Testing second-order perturbation theory for a linear rotor in an axial field

(a) A linear rotor has H = L² + V with V = 3 cos θ + 3 cos²θ, in units of its rotational constant. E₀ is its lowest energy with L_z = 2. Let C be the energy through second order in P = V. First order is too high and the second-order term is negative, which suggests E₀ ≥ C. Prove or refute this.
(b) As in (a), with V = 6 cos θ + 3 cos²θ.

Bounds are rounded outwards (lower ones down, upper ones up), and in the proof C is rounded towards E₀. Gaps and percentages come from the rounded numbers as printed.

(a) Writing ψ = f(θ) sin²θ e^(2iϕ) turns H into −∇² + V on f, where ∇²f = f″ + 5f′ cot θ, with weight sin⁵θ, and V gains the constant 6. With c = cos θ ∈ [−1, 1] and the constant 6 included, V = 3c² + 3c + 6.

Without P = 3c² + 3c the state is φ = 1, at energy 6. Averaging over the normalized measure, ⟨cⁿ⁺²⟩/⟨cⁿ⟩ = (n + 1)/(n + 7) and odd moments vanish, so ⟨c²⟩ = 1/7 and ⟨c⁴⟩ = 1/21. Then the first order is ⟨3c² + 3c⟩ = 3/7. The correction gφ solves −∇²g = −3c² − 3c + 3/7, and matching powers gives g = −3c²/14 − c/2. The second order is
  ⟨g(P − 3/7)⟩ = ⟨−9c⁴/14 − 15c³/7 − 69c²/49 + 3c/14⟩ = −3/98 − 69/343 = −159/686
so C = 6 + 3/7 − 159/686 = 4251/686 < 6.1968.

For real W(θ), integrating ‖f′ + Wf‖² by parts gives H = A†A + U, with A = d/dθ + W and U = V + div W − W², where div W = W′ + 5W cot θ. As A†A ≥ 0, E₀ ≥ inf U, and a number lies under U if the difference can be written with no negative term. With W = (bc + a) sin θ, U = b²c⁴ + 2abc³ + (a² − b² + 7b + 3)c² + (−2ab + 6a + 3)c − a² − b + 6, and inf U is largest near a = −0.441 and b = −0.406. For W = (−2c/5 − 11/25) sin θ,
  div W = −14c²/5 − 66c/25 + 2/5 and W² = −4c⁴/25 − 44c³/125 − 21c²/625 + 44c/125 + 121/625
  U = 4c⁴/25 + 44c³/125 + 146c²/625 + c/125 + 3879/625
  U − 3103/500 = (4/25)c²(c + 11/10)² + (1/25)(c + 1/10)² ≥ 0
so E₀ ≥ 3103/500 = 6.206. That exceeds C, so the claim is true here.

Upper bound. The mean energy of any trial state is at least E₀. Take f = 1 − 2c/5, so that f′ = (2/5) sin θ. Averaging over the normalized measure, ⟨cⁿ⁺²⟩/⟨cⁿ⟩ = (n + 1)/(n + 7) and odd moments vanish, so ⟨c²⟩ = 1/7 and ⟨c⁴⟩ = 1/21. Then
  norm = ⟨4c²/25 − 4c/5 + 1⟩ = 4/175 + 1 = 179/175
  kinetic = ⟨−4c²/25 + 4/25⟩ = −4/175 + 4/25 = 24/175
  potential = ⟨12c⁴/25 − 48c³/25 + 39c²/25 − 9c/5 + 6⟩ = 4/175 + 39/175 + 6 = 1093/175
and E₀ ≤ (24/175 + 1093/175)/(179/175) = 1117/179 < 6.2403.

A more flexible state does better. Take f = 1 − 11c/25 − 3c²/25, so that f′ = (6c/25 + 11/25) sin θ. With ⟨c⁶⟩ = 5/231 as well,
  norm = ⟨9c⁴/625 + 66c³/625 − 29c²/625 − 22c/25 + 1⟩ = 3/4375 − 29/4375 + 1 = 4349/4375
  kinetic = ⟨−36c⁴/625 − 132c³/625 − 17c²/125 + 132c/625 + 121/625⟩ = −12/4375 − 17/875 + 121/625 = 6/35
  potential = ⟨27c⁶/625 + 9c⁵/25 + 33c⁴/125 − 1341c³/625 + 51c²/625 − 57c/25 + 6⟩ = 9/9625 + 11/875 + 51/4375 + 6 = 41423/6875
and E₀ ≤ (6/35 + 41423/6875)/(4349/4375) < 6.2337.

So 6.2060 ≤ E₀ ≤ 6.2337, a gap of 0.40% of the height above the bottom of the well (6.98). Numerically (uncertified) E₀ ≈ 6.23280. On the same scale the lower bound misses it by 0.38%, and the upper bounds 6.2403 and 6.2337 by 0.11% and 0.013%. C ≈ 6.19679 lies below the numerical E₀ by 0.52% of that scale.

(b) With c = cos θ ∈ [−1, 1] and the constant 6 included, V = 3c² + 6c + 6.

Without P = 3c² + 6c the state is φ = 1, at energy 6. Averaging over the normalized measure, ⟨cⁿ⁺²⟩/⟨cⁿ⟩ = (n + 1)/(n + 7) and odd moments vanish, so ⟨c²⟩ = 1/7 and ⟨c⁴⟩ = 1/21. Then the first order is ⟨3c² + 6c⟩ = 3/7. The correction gφ solves −∇²g = −3c² − 6c + 3/7, and matching powers gives g = −3c²/14 − c. The second order is
  ⟨g(P − 3/7)⟩ = ⟨−9c⁴/14 − 30c³/7 − 579c²/98 + 3c/7⟩ = −3/98 − 579/686 = −300/343
so C = 6 + 3/7 − 300/343 = 1905/343 < 5.5540.

With W = (bc + a) sin θ, U = b²c⁴ + 2abc³ + (a² − b² + 7b + 3)c² + (−2ab + 6a + 6)c − a² − b + 6, and inf U is largest near a = −0.863 and b = −0.418. For W = (−2c/5 − 17/20) sin θ,
  div W = −14c²/5 − 51c/10 + 2/5 and W² = −4c⁴/25 − 17c³/25 − 9c²/16 + 17c/25 + 289/400
  U = 4c⁴/25 + 17c³/25 + 61c²/80 + 11c/50 + 2271/400
  U − 5417/960 = (c + 1/6)²[(c + 1)(4c/25 + 7/15) + 33/400] + (211/10800)(c + 1) ≥ 0
so E₀ ≥ 5417/960 > 5.6427. That exceeds C, so the claim is true here.

Upper bound. Take f = 1 − 4c/5, so that f′ = (4/5) sin θ. Averaging over the normalized measure, ⟨cⁿ⁺²⟩/⟨cⁿ⟩ = (n + 1)/(n + 7) and odd moments vanish, so ⟨c²⟩ = 1/7 and ⟨c⁴⟩ = 1/21. Then
  norm = ⟨16c²/25 − 8c/5 + 1⟩ = 16/175 + 1 = 191/175
  kinetic = ⟨−16c²/25 + 16/25⟩ = −16/175 + 16/25 = 96/175
  potential = ⟨48c⁴/25 − 24c³/25 − 69c²/25 − 18c/5 + 6⟩ = 16/175 − 69/175 + 6 = 997/175
and E₀ ≤ (96/175 + 997/175)/(191/175) = 1093/191 < 5.7226.

A more flexible state does better. Take f = 1 − 7c/8 + c²/8, so that f′ = (7/8 − c/4) sin θ. With ⟨c⁶⟩ = 5/231 as well,
  norm = ⟨c⁴/64 − 7c³/32 + 65c²/64 − 7c/4 + 1⟩ = 1/1344 + 65/448 + 1 = 55/48
  kinetic = ⟨−c⁴/16 + 7c³/16 − 45c²/64 − 7c/16 + 49/64⟩ = −1/336 − 45/448 + 49/64 = 445/672
  potential = ⟨3c⁶/64 − 9c⁵/16 + 117c⁴/64 − 15c³/32 − 45c²/32 − 9c/2 + 6⟩ = 5/4928 + 39/448 − 45/224 + 6 = 7253/1232
and E₀ ≤ (445/672 + 7253/1232)/(55/48) = 48413/8470 < 5.7159.

So 5.6427 ≤ E₀ ≤ 5.7159, a gap of 0.84% of the height above the bottom of the well (8.71). Numerically (uncertified) E₀ ≈ 5.71487. On the same scale the lower bound misses it by 0.83%, and the upper bounds 5.7226 and 5.7159 by 0.089% and 0.012%. C ≈ 5.55394 lies below the numerical E₀ by 1.8% of that scale.